A moment hierarchy for spins 1 on a polyhedron of 6 triangles, 6 quadrilaterals and 6 pentagons

All 20 sites have spin s = 1. H = Σ J Sᵢ·Sⱼ over 36 bonds:
J = 1 on the path 1–2–…–20, 1–12, 1–13, 2–6, 3–14, 4–17, 5–18, 6–12, 6–18, 7–18, 8–12, 9–19, 10–16, 11–13, 13–16, 15–17, 16–20, 17–20
It has 3.5×10⁹ states and 6 site symmetries. Enclose its ground-state energy E₀.

Bounds are rounded outwards (lower ones down, upper ones up). Gaps and percentages come from the printed bounds.

Luttinger–Tisza. As a matrix, J + diag(μ) ⪰ 0 for μ = 2.2 on {1,5,7,11,15,20}, 2.57 on {2,4,8,10,14,19}, 2.25 on {3,9} and 3.28 on {6,12,13,16,17,18}. Then H + ½Σ μSᵢ² is a sum of squares, and E₀ ≥ −½Σ μ s(s+1) = −½(6×2.2×2 + 6×2.57×2 + 2×2.25×2 + 6×3.28×2) ≥ −52.800. With s² instead, unentangled states have ⟨H⟩ ≥ −26.400.

Or split H into solvable pieces and their symmetry images, and add up the minima. S(A) sums the spins on the sites A:
  S₂·S(1,3,6) ≥ −1×(3 + 1) = −4 [6 images]
  0.5 S₆·S(5,7,12) ≥ −0.5×1×(3 + 1) = −2 [6 images]
  0.25 S(1,12,13)² ≥ 0; likewise S(5,6,18)², S(6,7,18)², S(11,12,13)², S(15,16,17)² and S(16,17,20)²
Pairs in several pieces get their full J: 2×0.5 = 1 on 1–12, 1–13, 6–12, 6–18 (and pairs equivalent by symmetry). Subtract the squares' s(s+1) terms, 4.5×2 = 9. So E₀ ≥ −6×4 − 6×2 − 9 = −45. Luttinger–Tisza's optimum would make S₂·S(1,3,6) ≈ −5.1, below its minimum.

Singlets on 1–12, 2–6, 3–4, 5–18, 7–8, 9–19, 10–11, 13–14, 15–17, 16–20 give E₀ ≤ −10×2 = −20.

Matrix-product states of spin 0 keeping 10, 30, 100 and 300 multiplets (27 s) certify E₀ ≤ −32.178, −33.807, −34.408 and −34.513. From below, minimize ⟨H⟩ over moments that obey ⟨O†O⟩ ≥ 0 for O in a growing span of operators, and two commutator conditions that any ground state meets. Quadratics are Sᵢ·Sⱼ, Sᵢ×Sⱼ and the symmetric traceless tensors SᵢᵃSⱼᵇ (also with i = j). Gaps are relative to the best trial energy, −34.513:
  the identity and the 20 spins, which is Luttinger–Tisza with the best μ (37 moments, <0.1 s): E₀ ≥ −52.785, gap 53%
  + quadratics on the 36 bonds (481 moments, 0.2 s): E₀ ≥ −36.670, gap 6.2%
  + ⟨[H, Sᵢ·Sⱼ×Sₖ]⟩ = 0 on connected sites, where it needs no new moments (481 moments, 0.2 s): no gain at this precision
  + ⟨[O†, [H, O]]⟩ ≥ 0 on bonds (500 moments, 0.5 s): no gain at this precision
So −1.8335 ≤ E₀/20 ≤ −1.7256. Entanglement gains at least −26.4 + 34.513 = 8.113, and the enclosure's width, 2.157, is 27% of that.

The quadratics gain 16.115 in reaching −36.670. That bound falls to −39.640 (18% of the gain lost) without Sᵢ·Sⱼ, falls to −49.406 (79% of the gain lost) without Sᵢ×Sⱼ and barely changes without the tensors.

Uncertified mean ⟨Sᵢ·Sⱼ⟩ in the last relaxation (trial state in brackets), for 54 of the 190 pairs:
  distance 1: −1.295 (−1.290) on 6 pairs like 1–2, −1.181 (−1.283) on 6 pairs like 1–12, −0.764 (−0.457) on 6 pairs like 1–13, −1.103 (−1.002) on 6 pairs like 2–3, −1.178 (−1.144) on 6 pairs like 2–6, −1.245 (−1.203) on 3 pairs like 6–12, 0.065 (0.051) on 3 pairs like 6–18
  distance 2: 0.384 (0.398) on 6 pairs like 1–3
  distance 3: −0.061 (−0.102) on 6 pairs like 1–4
  distance 4: 0.225 (0.200) on 6 pairs like 1–19
The pieces' gap of 30% arises as the trial state's unrounded correlations give S₂·S(1,3,6) ≈ −3.44 against −4, 0.5 S₆·S(5,7,12) ≈ −1.47 against −2 and 0.25 S(1,12,13)² ≈ 0.66 against 0.

With ⟨H⟩ at most the trial energy, quadratics and commutators certify that in any ground state ⟨Sᵢ·Sⱼ⟩, averaged over the 3 pairs like 6–18, is in [−1.179, 0.945], which leaves its sign open. Likewise S(S+1) ≤ 42.3, so the total spin is at most 6.